Do 6dπ and 6hδ cross in OB¹²⁺?

An electron in ℝ³ has H = −½Δ − 8/r_A − 5/r_B in atomic units, with A and B fixed R apart. In ξ = (r_A+r_B)/R and η = (r_B−r_A)/R, the level 6dπ has axial angular momentum m = 1, 3 nodes in ξ and one node in η, and 6hδ has m = 2, no node in ξ and 3 nodes in η (the names are those of the united atom). Are their energies E(R) ever equal?

Bounds are rounded outwards (lower ones down, upper ones up). The column "apart by at least" and the percentage come from the printed bounds.

6dπ starts from charge 13's 6d as −169/72 − 0.2981R². 5pπ and 6dπ never cross, so at large R they end at −32/25 (n = 5 on A) and −8/9 (n = 6 on A), 6dπ with parabolic numbers n₁ = 3, n₂ = 1. There it is about −8/9 − 5/R + 45/(4R²).
6hδ starts from charge 13's 6h as −169/72 − 0.02918R². 3dδ, 4fδ, 5gδ and 6hδ never cross, so at large R they end at −32/9 (n = 3 on A), −2 (n = 4 on A), −25/18 (n = 3 on B) and −32/25 (n = 5 on A), 6hδ with parabolic numbers n₁ = 0, n₂ = 2. There it is about −32/25 − 5/R − 75/(8R²).
These series put 6dπ lower at small R and 6hδ lower at large R.

With E = −2p²/R², 2r_Ar_B(H−E) is the sum of X = −∂(ξ²−1)∂ + m²/(ξ²−1) + p²(ξ²−1) − 13Rξ on ξ > 1 and Y = −∂(1−η²)∂ + m²/(1−η²) + p²(1−η²) − 3Rη on |η| < 1. 6dπ pairs X's fourth eigenvalue α with Y's second β, and 6hδ the lowest with the fourth. As α + β grows with p and vanishes at the level, a level is above a trial energy exactly when its α + β > 0 there. On Laguerre and Legendre series, X and Y are diagonal plus a sum of squares. Dropping the squares beyond a cut gives exact floors under α and β, and zeroing the coefficients beyond it gives ceilings.
At R = 0.5 and p = 0.543, 6dπ has α ≤ −6.26 and β ≤ 6.20, so α + β ≤ −0.06; 6hδ has α ≥ −30.12 and β ≥ 30.17, so α + β ≥ 0.05. So 6dπ < −2(0.543/0.5)² < 6hδ.
At R = 0.8 and p = 0.865, 6dπ has α ≥ −6.44 and β ≥ 6.50, so α + β ≥ 0.06; 6hδ has α ≤ −30.8 and β ≤ 30.5, so α + β ≤ −0.3. So 6hδ < −2(0.865/0.8)² < 6dπ.
Hence they cross between 0.5 and 0.8. At 0.8, cuts at N Laguerre and L Legendre terms give:
N | L | 6hδ | 6dπ | apart by at least | time
5 | 5 | [−2.40, −2.36] | [−3.29, −2.31] | overlap | 10 ms
6 | 5 | [−2.40, −2.36] | [−2.96, −2.33] | overlap | 10 ms
7 | 5 | [−2.40, −2.36] | [−2.71, −2.33] | overlap | 10 ms
8 | 5 | [−2.40, −2.36] | [−2.50, −2.33] | overlap | 10 ms
10 | 5 | [−2.395, −2.365] | [−2.331, −2.330] | 0.034 | 10 ms

Bisecting [0.5, 0.8], with cuts that enclose each level to 1/30 of their difference before rounding:
R | 6dπ | 6hδ | lower | N, L (each the larger of the two levels')
0.6 | [−2.3607, −2.3606] | [−2.3578, −2.3576] | 6dπ | 12, 6
0.7 | [−2.348, −2.347] | [−2.362, −2.361] | 6hδ | 10, 6
0.65 | [−2.3548, −2.3547] | [−2.3597, −2.3594] | 6hδ | 11, 6
0.62 | [−2.358451, −2.358449] | [−2.358396, −2.358394] | 6dπ | 11, 7
0.64 | [−2.3561, −2.3560] | [−2.3593, −2.3591] | 6hδ | 11, 6
0.63 | [−2.3573, −2.3572] | [−2.3588, −2.3587] | 6hδ | 11, 7
0.625 | [−2.35788, −2.35786] | [−2.35858, −2.35857] | 6hδ | 11, 7
0.622 | [−2.35823, −2.35821] | [−2.35847, −2.35846] | 6hδ | 11, 7
A crossing lies in [0.62, 0.622], a range of 0.32%. The product RE falls as R grows, by the virial theorem, so the energy there is between 0.622×(−2.3583)/0.62 ≥ −2.366 and 0.62×(−2.3584)/0.622 ≤ −2.350, using long cuts for 6dπ's floor at 0.622 and its ceiling at 0.62.

There, uncertified, 6dπ has kinetic energy 2.287, ⟨ξ⟩ = 4.49 and ⟨η⟩ = −0.04 in its eigenfunctions of X and Y, and 6hδ has 2.381, 8.16 and −0.01, so the slopes differ by 0.094/0.620 ≈ 0.15.

Since RE falls, on a stretch [x, y] the difference 6dπ − 6hδ is at least (y × 6dπ's floor at y − x × 6hδ's ceiling at x)/y:
on [1.39, 1.5], (1.39×2.4 − 1.5×2.17)/1.5 ≥ 0.0540;
on [1.296, 1.39], (1.296×2.39 − 1.39×2.19)/1.39 ≥ 0.0383;
on [1.221, 1.296], (1.221×2.38 − 1.296×2.22)/1.296 ≥ 0.0222;
on [1.16, 1.221], (1.16×2.38 − 1.221×2.24)/1.221 ≥ 0.0210;
on [1.109, 1.16], (1.109×2.38 − 1.16×2.25)/1.16 ≥ 0.0253;
on [1.066, 1.109], (1.066×2.37 − 1.109×2.27)/1.109 ≥ 0.00810;
on [1.029, 1.066], (1.029×2.37 − 1.066×2.28)/1.066 ≥ 0.00773;
on [0.8, 0.807], (0.8×2.365 − 0.807×2.33)/0.807 ≥ 0.0144.
With 12 more such stretches, not shown, that excludes a crossing from 0.8 to 1.5.